Error bounds on the spatial extent of chlorine monofluoride

Chlorine monofluoride, ClF, has a bond of 1.64 Å, with z pointing from Cl to F. Ĥ is the Coulomb Hamiltonian of 10 electrons (16 more are frozen) in 8 orbitals: 2π⁴ 7σ² 3π⁴ of Hartree–Fock (RHF) in cc-pVTZ, and the span of their 3 most occupied MP2 natural virtuals. Its rounded integrals define a finite-basis problem, not the continuum one. Energies are in mEh, with totals counted from E(RHF) = −558.900 Eh. The Fock levels are 2π −720 (87% on F), 7σ −694 (60% on F), 3π −493 (87% on Cl), 8σ 254 (64% on Cl) and 4π 1057. Percentages are uncertified weights of orbitals on atoms and, below, of vectors in excitations i → a of the RHF determinant (only the largest are listed).

ψ is the lowest of 326 ¹A₁ states (in C₂v), and A is the spatial extent, Σr² over the 10 active electrons, about the centre of nuclear charge (in a₀²). Operators are projected on these states. Enclose ⟨A⟩ in ψ from the means E, a and standard deviations σ, Δ of Ĥ, A in trial states φ: the normalized Møller–Plesset wavefunctions through a given order. A sharp floor under the second level may be used. Bounds are rounded outwards. Widths are taken from the printed bounds; other table entries, intermediate steps and diagnostics use unrounded values.

As an exception, ratios quoted in the text come from the printed numbers. Bounds on sin θ and the margin after ± are rounded up, and the worst-case cos θ down.

The one-electron matrix of A has the rounded eigenvalues 4.31, 4.68 (×2), 5.11 (×2), 5.8, 6.81 (×2). Filling the unrounded ones from either end with 5 pairs gives A₋ = 47.7 ≤ A ≤ A₊ = 59.3. Shell by shell, RHF gives 4×5.362 (2π) + 2×5.789 (7σ) + 4×5.364 (3π) ≈ 54.48. The determinant's Δ² = 4×0.896² (3π → 4π) + 4×0.511² (2π → 4π) + … ≈ 2.07², and its σ² = 484² is 28% 2π² → 4π², 26% 2π 7σ → 8σ 4π and 18% 7σ 3π → 8σ 4π. The second ¹A₁ level (55% 3π² → 8σ²), rounded down, is β = 556. A verified Cholesky factorization of Ĥ − β plus a rank-one term proves that only ψ lies below it (this step needs the whole matrix, and is not timed below).

Write ψ = φ cos θ + χ sin θ, with χ ⊥ φ. Any admixture of levels above β adds to the spread of φ's energy, so (Temple, Eckart) tan θ ≤ σ/(β − E), which for order 1 is 160.6/(556 + 82.6): at worst, sin θ = 0.244 and cos θ = 0.9697. If B ⪰ 0 has mean b in φ, Cauchy–Schwarz gives ⟨B⟩ ≥ ⟨ψ|B|φ⟩²/b ≥ (b cos θ − Δ sin θ)²/b for a positive bracket (Weinhold). Here a = 54.44 and Δ = 1.921. For B = A − 47.7 the bracket is 6.74×0.9697 − 1.921×0.244 = 6.07, so ⟨A⟩ ≥ 47.7 + 6.07²/6.74 ≈ 53.1. For B = 59.3 − A the bracket is 4.86×0.9697 − 1.921×0.244 = 4.24, so ⟨A⟩ ≤ 59.3 − 4.24²/4.86 ≈ 56. Without Δ, the bound a ± (A₊ − A₋) sin θ = 54.44 ± 2.83 is 2.3 times as wide.

The same steps for each trial state, with the milliseconds taken to find it, give:
φ | dimension | ms | E | σ | a | Δ | sin θ ≤ | lower | upper
RHF | 1 | <0.1 | 0.0 | 484 | 54.48 | 2.07 | 0.657 | 49.7 | 58.3
order 1 | 43 | 0.2 | −82.6 | 161 | 54.44 | 1.92 | 0.244 | 53.1 | 55.6
order 2 | 249 | 0.3 | −87.9 | 57.2 | 54.46 | 1.94 | 0.0885 | 54.06 | 54.84
order 3 | 326 | 0.4 | −88.5 | 22.3 | 54.44 | 1.93 | 0.0347 | 54.29 | 54.58
order 4 | 326 | 0.5 | −88.6 | 8.90 | 54.44 | 1.93 | 0.0139 | 54.38 | 54.50
order 6 | 326 | 0.6 | −88.6 | 1.31 | 54.441 | 1.93 | 0.00203 | 54.433 | 54.450
order 8 | 326 | 0.7 | −88.6 | 0.183 | 54.4408 | 1.93 | 0.000284 | 54.4396 | 54.4419

The RHF value, 54.48126, is first excluded by order 6, and order 8 proves that correlation in this space lowers ⟨A⟩ by 0.0393 to 0.0417 a₀². The width at order 8 is 5.7% of 0.0406, the distance from RHF's 54.4813 to the uncertified true 54.4407.

Diagonalization (uncertified) gives E₀ = −88.58 and ⟨A⟩ = 54.44072, and locates the slack. For some of the trial states, the table compares the bound on sin θ that an exact E₀ would allow with the true value, and then shows what the error χ is made of and how much it changes ⟨A⟩:
φ | E − E₀ | Eckart's √((E − E₀)/(β − E₀)) | true sin θ | χ | unsigned cosine of χ and (A − a)φ | linear term, sin 2θ ⟨χ, Aφ⟩ | ⟨A⟩ − a
order 1 | 5.9 | 0.096 | 0.046 | 43% doubles | 0.024 | 0.0042 | 0.0019
order 2 | 0.71 | 0.034 | 0.016 | 47% doubles | 0.27 | −0.017 | −0.017
order 3 | 0.11 | 0.013 | 0.0064 | 48% doubles | 0.18 | 0.0043 | 0.0043
order 4 | 0.016 | 0.0051 | 0.0026 | 59% doubles | 0.33 | −0.0033 | −0.0033
order 6 | 0.00045 | 0.00084 | 0.00056 | 79% doubles | 0.23 | −0.00050 | −0.00050

At order 2, the bound on sin θ is 5.5 times the truth: it allows for an error only 645 above E₀, while the root-mean-square excitation is 3480.

With order 8's sin θ ≤ 0.000284, other observables are bounded too:
observable | range | RHF | a | Δ | lower | upper
electric field gradient at Cl, Σq(3z² − r²)/r⁵ over all other charges q, about that nucleus (in a.u.) | [−12.5, 11.9] | 7.6355 | 7.4803 | 3.98 | 7.4780 | 7.4826
dipole moment μ_z, Σqz over all charges q, about the centre of nuclear charge (in D) | [−28.1, 19.4] | −1.2507 | −1.1578 | 4.84 | −1.1606 | −1.1550

Varying Cl–F, with new orbitals, order 8 gives:
Cl–F | β − E | σ | sin θ ≤ | range | a | Δ | lower | upper
1.40 Å | 819 | 0.0894 | 0.000110 | [39, 52.2] | 47.46452 | 2.21 | 47.46403 | 47.46501
1.64 Å | 645 | 0.183 | 0.000284 | [47.7, 59.3] | 54.4408 | 1.93 | 54.4396 | 54.4419
1.90 Å | 387 | 0.383 | 0.000990 | [56.7, 72.1] | 63.2722 | 2.22 | 63.2677 | 63.2766
2.20 Å | 197 | 0.706 | 0.00359 | [67.6, 92.1] | 75.066 | 2.74 | 75.045 | 75.086
2.60 Å | 81 | 2.71 | 0.0333 | [84.6, 123.8] | 93.53 | 3.04 | 93.31 | 93.77

So ⟨A⟩ rises at each step from 1.40 Å to 2.60 Å.